Five particles on a line with contact forces, of masses 1, 1, 1, 1 and 1

In the 1D continuum (ħ = 1), five particles with masses 1, 1, 1, 1 and 1 have
H = p₁²/2 + p₂²/2 + p₃²/2 + p₄²/2 + p₅²/2 − 2δ(x₁₂) − 2δ(x₁₃) − 2δ(x₁₄) + δ(x₁₅) − 2δ(x₂₃) − 2δ(x₂₄) + δ(x₂₅) − 2δ(x₃₄) − 2δ(x₃₅) − 2δ(x₄₅).
E is the bottom of the spectrum at zero total momentum, with no exchange symmetry imposed. Here xᵢⱼ = xᵢ − xⱼ.

Final and intermediate bounds are rounded outwards (lower ones down, upper ones up). Percentage gaps come from the printed bounds.

1. Pairs. If the momentum k is conjugate to a separation x, the lowest level of ak² − gδ(x) is −g²/(4a). A sum of such terms is at least the sum of their minima, and repulsions can be dropped. If each particle splits its kinetic energy equally among its attractive pairs, they get a = 1/3, 7/24, 7/24, 7/24, 7/24, 1/4, 3/8, 3/8, and E ≥ −(4/(1/3) + 4·4/(7/24) + 4/(1/4) + 2·4/(3/8))/4 = −547/21 ≥ −26.05.

2. Local energy. The kinks of ψ = exp(−(1/2)(2|x₁₂| + 2|x₁₃| + 2|x₁₄| − |x₁₅| + 2|x₂₃| + 2|x₂₄| − |x₂₅| + 2|x₃₄| + 2|x₃₅| + 2|x₄₅|)) cancel every δ. With the particles in a given order, ψ decays along each gap at a rate that sums the coefficients across it. Let Q = Σ (change of rate at a particle)²/(its mass). With rates in units of 1/2, Hψ/ψ = −(1/8)Q. Up to symmetry, with relative multiplicities marked ×, the orders are
12345 (×2): rates 5, 6, 6, 2; Q = 5² + 1² + 4² + 2² = 46
12354 (×2): rates 5, 6, 6, 8; Q = 5² + 1² + 2² + 8² = 94
12534 (×2): rates 5, 6, 12, 8; Q = 5² + 1² + 6² + 4² + 8² = 142
13245 (×2): rates 5, 9, 6, 2; Q = 5² + 4² + 3² + 4² + 2² = 70
13254 (×2): rates 5, 9, 6, 8; Q = 5² + 4² + 3² + 2² + 8² = 118
13425 (×2): rates 5, 9, 9, 2; Q = 5² + 4² + 7² + 2² = 94
13452 (×2): rates 5, 9, 9, 5; Q = 5² + 4² + 4² + 5² = 82
13524 (×2): rates 5, 9, 9, 8; Q = 5² + 4² + 1² + 8² = 106
13542: rates 5, 9, 9, 5; Q = 5² + 4² + 4² + 5² = 82
15234 (×2): rates 5, 9, 12, 8; Q = 5² + 4² + 3² + 4² + 8² = 130
15324 (×2): rates 5, 9, 9, 8; Q = 5² + 4² + 1² + 8² = 106
31245 (×2): rates 8, 9, 6, 2; Q = 8² + 1² + 3² + 4² + 2² = 94
31254 (×2): rates 8, 9, 6, 8; Q = 8² + 1² + 3² + 2² + 8² = 142
31425 (×2): rates 8, 9, 9, 2; Q = 8² + 1² + 7² + 2² = 118
31524: rates 8, 9, 9, 8; Q = 8² + 1² + 1² + 8² = 130
34125 (×2): rates 8, 12, 9, 2; Q = 8² + 4² + 3² + 7² + 2² = 142
By Barta's inequality a worst order, 12534, gives E ≥ −(1/8)·142 = −17.75.

3. The same ψ as a trial state. An order's weight is its relative multiplicity (1 unless marked) over the product of its rates:
Σ weights = 2/360 + 2/1440 + 2/2880 + 2/540 + 2/2160 + 2/810 + 2/2025 + 2/3240 + 1/2025 + 2/4320 + 2/3240 + 2/864 + 2/3456 + 2/1296 + 1/5184 + 2/1728 = 16/675 ≤ 0.023704,
Σ weights·Q = 92/360 + 188/1440 + 284/2880 + 140/540 + 236/2160 + 188/810 + 164/2025 + 212/3240 + 82/2025 + 260/4320 + 212/3240 + 188/864 + 284/3456 + 236/1296 + 130/5184 + 284/1728 = 2483/1200 ≥ 2.0691,
so E ≤ −(1/8)·2.0691/0.023704 ≤ −10.91.

Result: −17.75 ≤ E ≤ −10.91. Relative to the trial state's total binding, 10.91, the gaps are 139% (equal shares) and 62.7% (local energy). Orders equivalent to 12534 hold 2.9% of ψ², and those equivalent to 12345, with the largest weight, hold 23.4%.

The same argument bounds each pair of fragments. Their largest Q (0 for one without attraction) add up to one of these values, each shown for one split:
2345 and 1: 3² + 5² + 2² + 6² = 74
1245 and 3: 3² + 1² + 4² + 6² = 62
1234 and 5: 6² + 2² + 2² + 6² = 80
345 and 12: 4² + 4² + 2² + 2² = 40
245 and 13: 1² + 3² + 4² + 2² + 2² = 34
234 and 15: 4² + 4² = 32
125 and 34: 1² + 3² + 2² + 2² + 2² = 22
So the break-up threshold is at least −(1/8)·80 = −10, and the cluster is bound by at least 0.91.

Second case. Five particles with masses 1, 1, 1, 1 and 1 have
H = p₁²/2 + p₂²/2 + p₃²/2 + p₄²/2 + p₅²/2 − 3δ(x₁₂) − δ(x₁₃) − δ(x₁₄) − 3δ(x₁₅) − δ(x₂₃) − δ(x₂₄) − 3δ(x₂₅) − 6δ(x₃₄) − 4δ(x₃₅) − 4δ(x₄₅).

1. Pairs. If each particle splits its kinetic energy equally among its pairs, they get a = 1/4, 1/4, 1/4, 1/4, 1/4, 1/4, 1/4, 1/4, 1/4, 1/4, and E ≥ −(3·9/(1/4) + 4/(1/4) + 36/(1/4) + 2·16/(1/4))/4 = −99.

2. Local energy. The kinks of ψ = exp(−(1/2)(3|x₁₂| + |x₁₃| + |x₁₄| + 3|x₁₅| + |x₂₃| + |x₂₄| + 3|x₂₅| + 6|x₃₄| + 4|x₃₅| + 4|x₄₅|)) cancel every δ. With rates in units of 1/2, Hψ/ψ = −(1/8)Q. Up to symmetry, with relative multiplicities marked ×, the orders are
12345 (×2): rates 8, 10, 18, 14; Q = 8² + 2² + 8² + 4² + 14² = 344
12354 (×2): rates 8, 10, 18, 12; Q = 8² + 2² + 8² + 6² + 12² = 312
12534 (×2): rates 8, 10, 12, 12; Q = 8² + 2² + 2² + 12² = 216
13245 (×2): rates 8, 18, 18, 14; Q = 8² + 10² + 4² + 14² = 376
13254 (×2): rates 8, 18, 18, 12; Q = 8² + 10² + 6² + 12² = 344
13425 (×2): rates 8, 18, 16, 14; Q = 8² + 10² + 2² + 2² + 14² = 368
13452 (×2): rates 8, 18, 16, 8; Q = 8² + 10² + 2² + 8² + 8² = 296
13524 (×2): rates 8, 18, 18, 12; Q = 8² + 10² + 6² + 12² = 344
13542: rates 8, 18, 18, 8; Q = 8² + 10² + 10² + 8² = 328
15234 (×2): rates 8, 16, 12, 12; Q = 8² + 8² + 4² + 12² = 288
15324 (×2): rates 8, 16, 18, 12; Q = 8² + 8² + 2² + 6² + 12² = 312
31245 (×2): rates 12, 18, 18, 14; Q = 12² + 6² + 4² + 14² = 392
31254 (×2): rates 12, 18, 18, 12; Q = 12² + 6² + 6² + 12² = 360
31425 (×2): rates 12, 18, 16, 14; Q = 12² + 6² + 2² + 2² + 14² = 384
31524: rates 12, 18, 18, 12; Q = 12² + 6² + 6² + 12² = 360
34125 (×2): rates 12, 12, 16, 14; Q = 12² + 4² + 2² + 14² = 360
By Barta's inequality the worst order, 31245, gives E ≥ −(1/8)·392 = −49.

3. The same ψ as a trial state.
Σ weights = 2/20160 + 2/17280 + 2/11520 + 2/36288 + 2/31104 + 2/32256 + 2/18432 + 2/31104 + 1/20736 + 2/18432 + 2/27648 + 2/54432 + 2/46656 + 2/48384 + 1/46656 + 2/32256 ≤ 0.0011763,
Σ weights·Q = 688/20160 + 624/17280 + 432/11520 + 752/36288 + 688/31104 + 736/32256 + 592/18432 + 688/31104 + 328/20736 + 576/18432 + 624/27648 + 784/54432 + 720/46656 + 768/48384 + 360/46656 + 720/32256 ≥ 0.37301,
so E ≤ −(1/8)·0.37301/0.0011763 ≤ −39.63.

Result: −49 ≤ E ≤ −39.63. Relative to the trial state's total binding, 39.63, the gaps are 150% (equal shares) and 23.6% (local energy). Orders equivalent to 31245 hold 3.1% of ψ², and those equivalent to 12534, with the largest weight, hold 14.8%.

The same argument bounds each pair of fragments. Their largest Q add up to one of these values, each shown for one split:
2345 and 1: 11² + 3² + 3² + 11² = 260
1245 and 3: 7² + 4² + 1² + 10² = 166
1234 and 5: 8² + 3² + 3² + 8² = 146
345 and 12: 10² + 10² + 3² + 3² = 218
245 and 13: 5² + 2² + 7² + 1² + 1² = 80
234 and 15: 7² + 7² + 3² + 3² = 116
125 and 34: 6² + 6² + 6² + 6² = 144
124 and 35: 4² + 4² + 4² + 4² = 64
So the break-up threshold is at least −(1/8)·260 = −32.5, and the cluster is bound by at least 7.13.

Third case. Five particles with masses 1, 1, 1, 1 and 1 have
H = p₁²/2 + p₂²/2 + p₃²/2 + p₄²/2 + p₅²/2 − δ(x₁₂) − 3δ(x₁₃) − 3δ(x₁₄) − δ(x₁₅) − 3δ(x₂₃) − 3δ(x₂₄) − δ(x₂₅) − 2δ(x₃₄) − δ(x₃₅) − δ(x₄₅).

1. Pairs. If each particle splits its kinetic energy equally among its pairs, they get a = 1/4, 1/4, 1/4, 1/4, 1/4, 1/4, 1/4, 1/4, 1/4, 1/4, and E ≥ −(5/(1/4) + 4·9/(1/4) + 4/(1/4))/4 = −45.

2. Local energy. The kinks of ψ = exp(−(1/2)(|x₁₂| + 3|x₁₃| + 3|x₁₄| + |x₁₅| + 3|x₂₃| + 3|x₂₄| + |x₂₅| + 2|x₃₄| + |x₃₅| + |x₄₅|)) cancel every δ. With rates in units of 1/2, Hψ/ψ = −(1/8)Q. Up to symmetry, with relative multiplicities marked ×, the orders are
12345 (×2): rates 8, 14, 11, 4; Q = 8² + 6² + 3² + 7² + 4² = 174
12354 (×2): rates 8, 14, 11, 9; Q = 8² + 6² + 3² + 2² + 9² = 194
12534 (×2): rates 8, 14, 14, 9; Q = 8² + 6² + 5² + 9² = 206
13245 (×2): rates 8, 11, 11, 4; Q = 8² + 3² + 7² + 4² = 138
13254 (×2): rates 8, 11, 11, 9; Q = 8² + 3² + 2² + 9² = 158
13425 (×2): rates 8, 11, 10, 4; Q = 8² + 3² + 1² + 6² + 4² = 126
13452 (×2): rates 8, 11, 10, 8; Q = 8² + 3² + 1² + 2² + 8² = 142
13524 (×2): rates 8, 11, 11, 9; Q = 8² + 3² + 2² + 9² = 158
13542: rates 8, 11, 11, 8; Q = 8² + 3² + 3² + 8² = 146
15234 (×2): rates 8, 10, 14, 9; Q = 8² + 2² + 4² + 5² + 9² = 190
15324 (×2): rates 8, 10, 11, 9; Q = 8² + 2² + 1² + 2² + 9² = 154
31245 (×2): rates 9, 11, 11, 4; Q = 9² + 2² + 7² + 4² = 150
31254 (×2): rates 9, 11, 11, 9; Q = 9² + 2² + 2² + 9² = 170
31425 (×2): rates 9, 11, 10, 4; Q = 9² + 2² + 1² + 6² + 4² = 138
31524: rates 9, 11, 11, 9; Q = 9² + 2² + 2² + 9² = 170
34125 (×2): rates 9, 14, 10, 4; Q = 9² + 5² + 4² + 6² + 4² = 174
By Barta's inequality the worst order, 12534, gives E ≥ −(1/8)·206 = −25.75.

3. The same ψ as a trial state.
Σ weights = 2/4928 + 2/11088 + 2/14112 + 2/3872 + 2/8712 + 2/3520 + 2/7040 + 2/8712 + 1/7744 + 2/10080 + 2/7920 + 2/4356 + 2/9801 + 2/3960 + 1/9801 + 2/5040 ≤ 0.0048031,
Σ weights·Q = 348/4928 + 388/11088 + 412/14112 + 276/3872 + 316/8712 + 252/3520 + 284/7040 + 316/8712 + 146/7744 + 380/10080 + 308/7920 + 300/4356 + 340/9801 + 276/3960 + 170/9801 + 348/5040 ≥ 0.74565,
so E ≤ −(1/8)·0.74565/0.0048031 ≤ −19.40.

Result: −25.75 ≤ E ≤ −19.40. Relative to the trial state's total binding, 19.40, the gaps are 132% (equal shares) and 32.7% (local energy). Orders equivalent to 12534 hold 3.0% of ψ², and those equivalent to 13425, with the largest weight, hold 11.8%.

The same argument bounds each pair of fragments. Their largest Q add up to one of these values, each shown for one split:
2345 and 1: 7² + 1² + 2² + 6² = 90
1245 and 3: 5² + 3² + 1² + 7² = 84
1234 and 5: 7² + 5² + 4² + 8² = 154
345 and 12: 3² + 3² + 1² + 1² = 20
245 and 13: 4² + 4² + 3² + 3² = 50
234 and 15: 6² + 1² + 5² + 1² + 1² = 64
125 and 34: 2² + 2² + 2² + 2² = 16
124 and 35: 4² + 2² + 6² + 1² + 1² = 58
So the break-up threshold is at least −(1/8)·154 = −19.25, and the cluster is bound by at least 0.15.